Handy–Bessis bounds for a symmetric top in the potential 12 cos θ − 3 cos²θ, with M = 3 and K = 1

A symmetric top, whose axis is at an angle θ to a field, has H = J² + V with V = 12 cos θ − 3 cos²θ. Energies are in units of the rotational constant B, and leave out the constant (A − B)K². The angular momentum is M = 3 about the field and K = 1 about the axis, and J is not truncated. Bound the lowest level of this sector, E₀.

Bounds, including derived ones, are rounded outwards (lower ones down, upper ones up). Widths come from the printed numbers.

Let z = cos θ, with a prime for d/dz. The lowest state has no node, so μₜ = ∫zᵗ Gψ dz, with G = (1 − z) (1 + z)², are the moments of a positive measure. For a test function Gh, (H − E)Gh = GR with
  R = (z² − 1)h″ + (8z − 2)h′ + (−3z² + 12z + 12 − E)h.
At E = E₀, ∫GRψ dz = 0. Taking h = zᵗ gives
  −3μₜ₊₂ + 12μₜ₊₁ + [(t + 3)(t + 4) − E]μₜ − 2tμₜ₋₁ − t(t − 1)μₜ₋₂ = 0
With μ₀ = 1, in terms of E and μ₁,
  μ₂ = (12 − E + 12μ₁)/3
  μ₃ = (46 − 4E + 68μ₁ − Eμ₁)/3
  μ₄ = (906 − 90E + E² + 1164μ₁ − 24Eμ₁)/9
  μ₅ = (5484 − 568E + 8E² + 7422μ₁ − 206Eμ₁ + E²μ₁)/9
  μ₆ = (115008 − 12630E + 242E² − E³ + 152184μ₁ − 4956Eμ₁ + 36E²μ₁)/27

Their Hankel matrix must be positive, also when weighted by 1 − z². For instance,
  μ₂ − μ₁² = (12 − E + 12μ₁ − 3μ₁²)/3 ≥ 0
  μ₂μ₄ − μ₃² = (4524 − 882E + 54E² − E³ + 6072μ₁ − 624Eμ₁ + 12E²μ₁ + 96μ₁² + 120Eμ₁² − 3E²μ₁²)/27 ≥ 0
Where that fails, some h has R > 0, which the integral above forbids at E₀. At E = 12.5,
  h = z⁴ − 2z³ + 3.4z² − 4.2z + 2.84
  h′ = 4z³ − 6z² + 6.8z − 4.2
  h″ = 12z² − 12z + 6.8
  R = −3z⁶ + 18z⁵ + 9.3z⁴ − 13.6z³ + 0.58z² + 0.98z + 0.18
R is positive for −1 < z < 1, with minimum 0.094 at z ≈ −0.136. As h > 0 too, the local energy E + R/h exceeds E, and E₀ > 12.5 (Barta).
At E = 14,
  h = −z² + 3z − 2.4
  h′ = −2z + 3
  h″ = −2
  R = 3z⁴ − 21z³ + 27.2z² − 6.8z + 0.8
R is positive for −1 < z < 1, with minimum 0.32 at z ≈ 0.150. Here h < 0, so the local energy E + R/h is below E, and E₀ < 14.
At E = 12.73,
  h = −z⁴ + 4z³ − 8z² + 10.4z − 6.94
  h′ = −4z³ + 12z² − 16z + 10.4
  h″ = −12z² + 24z − 16
  R = 3z⁶ − 24z⁵ + 28.73z⁴ − 2.12z³ − 4.54z² + 0.328z + 0.2662
R is positive for −1 < z < 1, with minimum 0.036 at z ≈ 0.388. Here h < 0, so the local energy E + R/h is below E, and E₀ < 12.73.
The table has the best bounds found as more moments are used, each with an exactly checked h. Diagonalization guides the search for E. The interval's width is relative to the first excitation energy in this sector, E₁ − E₀ ≈ 7.98.

moments up to | matrix size | E₀ | width | seconds
z² | 2 | [−3.2, 21.1] | 3.0 | 0.05
z⁴ | 3 | [9.5, 13.7] | 0.53 | 0.03
z⁶ | 4 | [12.55, 12.712] | 0.020 | 0.04
z⁸ | 5 | [12.6621, 12.6649] | 3.5×10⁻⁴ | 0.04
z¹⁰ | 6 | [12.663841, 12.663871] | 3.8×10⁻⁶ | 0.05
z¹² | 7 | [12.66385893, 12.66385915] | 2.8×10⁻⁸ | 0.07

With moments up to z⁶: without the matrix weighted by 1 − z², only E₀ ≤ 16.0 is found.

E₀ is concave in the coefficient of z² in V, with slope ⟨z²⟩. The same method gives E₀ ≥ 12.5471659 at −4 and E₀ ≥ 12.7784577 at −2. The chords to E₀ ≤ 12.66385915 at −3 put ⟨z²⟩ in [0.1145, 0.1167], and diagonalization gives 0.1156.

Perturbation theory about the free top multiplies its lowest state by 1 + h₁ + h₂ + …, with
  h₁ = (−17z + 2z²)/12
  h₂ = (−13621z + 86176z² − 19512z³ + 1080z⁴)/95040
Its partial sums, of the terms as rounded, compare with the best bounds on E₀ as follows.

order | energy term | sum | (sum − nearer bound)/(E₁ − E₀)
0 and 1 | 14.5 | 14.5000 | 0.23
2 | −4837/3168 ≈ −1.5268 | 12.9732 | 0.039
3 | ≈ −0.3763 | 12.5969 | −0.0084
4 | ≈ −0.0045 | 12.5924 | −0.0090
5 | ≈ 0.0570 | 12.6494 | −0.0018
6 | ≈ 0.0259 | 12.6753 | 0.0014

Let E* be the lowest level for M = 4. With test functions (1 − z)^(3/2) (1 + z)^(5/2) h,
  R = (z² − 1)h″ + (10z − 2)h′ + (−3z² + 12z + 20 − E)h
  −3μₜ₊₂ + 12μₜ₊₁ + [(t + 4)(t + 5) − E]μₜ − 2tμₜ₋₁ − t(t − 1)μₜ₋₂ = 0
  μ₂ = (20 − E + 12μ₁)/3
  μ₃ = (78 − 4E + 78μ₁ − Eμ₁)/3
  μ₄ = (1770 − 110E + E² + 1428μ₁ − 24Eμ₁)/9
At E = 20.76,
  h = z⁴ − 2.4z³ + 4.8z² − 7.1z + 5.92
  h′ = 4z³ − 7.2z² + 9.6z − 7.1
  h″ = 12z² − 14.4z + 9.6
  R = −3z⁶ + 19.2z⁵ + 8.04z⁴ − 13.676z³ + 1.392z² + 0.636z + 0.1008
R is positive for −1 < z < 1, with minimum 0.065 at z ≈ −0.0933. Also h > 0, so E* > 20.76.
At E = 20.84,
  h = −z⁴ + 4z³ − 8.9z² + 13.6z − 11.35
  h′ = −4z³ + 12z² − 17.8z + 13.6
  h″ = −12z² + 24z − 17.8
  R = 3z⁶ − 24z⁵ + 23.54z⁴ + 1.04z³ − 3.074z² − 0.024z + 0.134
R is positive for −1 < z < 1, with minimum 0.013 at z ≈ 0.297. Here h < 0, so the local energy E + R/h is below E, and E* < 20.84.
Moments up to z¹² put E* in [20.81632029, 20.81632034], and E* − E₀ in [8.15246114, 8.15246141].